Stark shift of 3-ethylfuran at 40 kV/cm

Treat 3-ethylfuran (SMILES CCc1ccoc1), with the dihedral C(also bonded to H and O)–C–C–C near 110°, as a rigid rotor with principal axes a, b and c, ignoring nuclear spin and any torsion or inversion (whose tunnelling can average away a component of a real dipole). Its calculated dipole (B3LYP/def2-SVPD) is 0.91 D along the a axis, 0.33 D along the b axis and 0.2 D along the c axis. With no angular momentum about the field, a state is a function of the field's direction n = (x, y, z) in the frame (a, b, c). In GHz, with its rounded rotational constants, a coupling of 0.5034 per D·kV/cm and L = −i n×∇ on the unit sphere,

H = 6.81 L_x² + 1.81 L_y² + 1.56 L_z² − 18.3x − 6.6y − 4z.

Bound its lowest eigenvalue E, and how well 40 kV/cm orients the dipole. All claims are about this model, not about experiment.

Bounds, including derived ones and any figure marked "at least", are rounded outwards (lower ones down, upper ones up), and the field term's minimum is rounded down. Gaps and percentages come from the printed bounds.

The field term alone gives E ≥ −19.8608. To use the kinetic energy, take Barta's bound E ≥ min Hψ/ψ with ψ = exp(k·n). The linear part of this local energy is (3.37k_x − 18.3)x + (8.37k_y − 6.6)y + (8.62k_z − 4)z, and the rest is −6.81(n×k)_x² − 1.81(n×k)_y² − 1.56(n×k)_z². Cancelling the linear part, with k ≈ (5.43, 0.789, 0.464), proves E ≥ −58.4, worse than before. The better choice k = (1.87, 0.43, 0.26) has

Hψ/ψ ≈ −11.9981x − 3.0009y − 1.7588z − 0.4108x² + 2.5088xy + 1.76xz − 5.9155y² + 1.5227yz − 7.5886z².

Add 7.91(x² + y² + z² − 1), which is zero, and complete the squares:

7.499(x + 0.1673y + 0.1173z − 0.8)² + 1.785(y + 0.3441z − 0.2785)² + 0.006822(z − 0.6436)² − 12.8502.

Done in exact fractions, this gives E ≥ −12.851.

From above, k = (2.2, 0.5, 0.3) has |⟨n⟩| = coth 2|k| − 1/(2|k|) = 0.7805351, with |k| = 2.275961, and energy (0.7805351/2.275961)(1.685·2.2² + 4.185·0.5² + 4.31·0.3² − 18.3·2.2 − 6.6·0.5 − 4·0.3). Hence E ≤ −12.061.

For a convergent ladder, keep the spherical harmonics up to J, and within the rest replace the field term by its minimum, about −19.8608. That lowers H and leaves only shell J + 1 coupled; higher shells lie above 1.56(J + 2)(J + 3) − 19.8608. At J = 0 the coupled levels solve E = −18.3²/[3(−16.49 − E)] − 6.6²/[3(−11.49 − E)] − 4²/[3(−11.24 − E)], and the bound is the least of all these.

J | lower | Ritz (upper) | gap/|E| | time
0 | −23 | 0 | 190% | 5 ms
1 | −17.0 | −9.6 | 61% | 5 ms
2 | −12.63 | −11.76 | 7.2% | 7 ms
3 | −12.110 | −12.071 | 0.32% | 6 ms
4 | −12.0942 | −12.0931 | 0.0091% | 8 ms
5 | −12.093842 | −12.093826 | 0.00013% | 9 ms
6 | −12.093839 | −12.093838 | 8.3×10⁻⁶% | 10 ms

So the exponentials miss E by 6.3% from below and 0.27% from above, and the ladder passes them at J = 2 and J = 3. Second-order perturbation theory, −(18.3²/3.37 + 6.6²/8.37 + 4²/8.62)/3 = −35.5, is too low by at least 23. Harmonic libration about the field, with quanta 8.011 and 10.00, gives half their sum less 19.8608, or −10.86, too high by at least 1.2. Taken alone, the dipole along a gives [−11.318, −11.317], the dipole along b gives [−1.5487, −1.5486] and the dipole along c gives [−0.59176, −0.59175]; their sum is too low by at least 1.3.

E is concave in the field, and its slope against the relative field is −√(18.3² + 6.6² + 4²)⟨cos⟩, for the angle between dipole and field. At 39.6 and 40.4 kV/cm it is at least −11.94011 and −12.2478, against at most −12.09383 midway. So (−11.94011 + 12.09383)/0.01 ≤ √(18.3² + 6.6² + 4²)⟨cos⟩ ≤ (−12.09383 + 12.2478)/0.01, and for 3-ethylfuran ⟨cos⟩ lies in [0.7739, 0.7753]. The last Ritz state has ⟨n⟩ = (0.756, 0.172, 0.102), uncertified, for a dipole along (0.921, 0.332, 0.201). The next eigenvalue of this H, 3.37 above E without a field, lies in [−0.8942101, −0.8942022] by the last row's matrices, which is 11.1996 to 11.1997 above it.

Gaps and ratios use the printed bounds unless stated. Intermediate decimals and uncertified values are each rounded from full precision, but the libration estimate uses the printed ones. The comparisons with E use the table's best bounds, which are tighter than the worked exponentials'.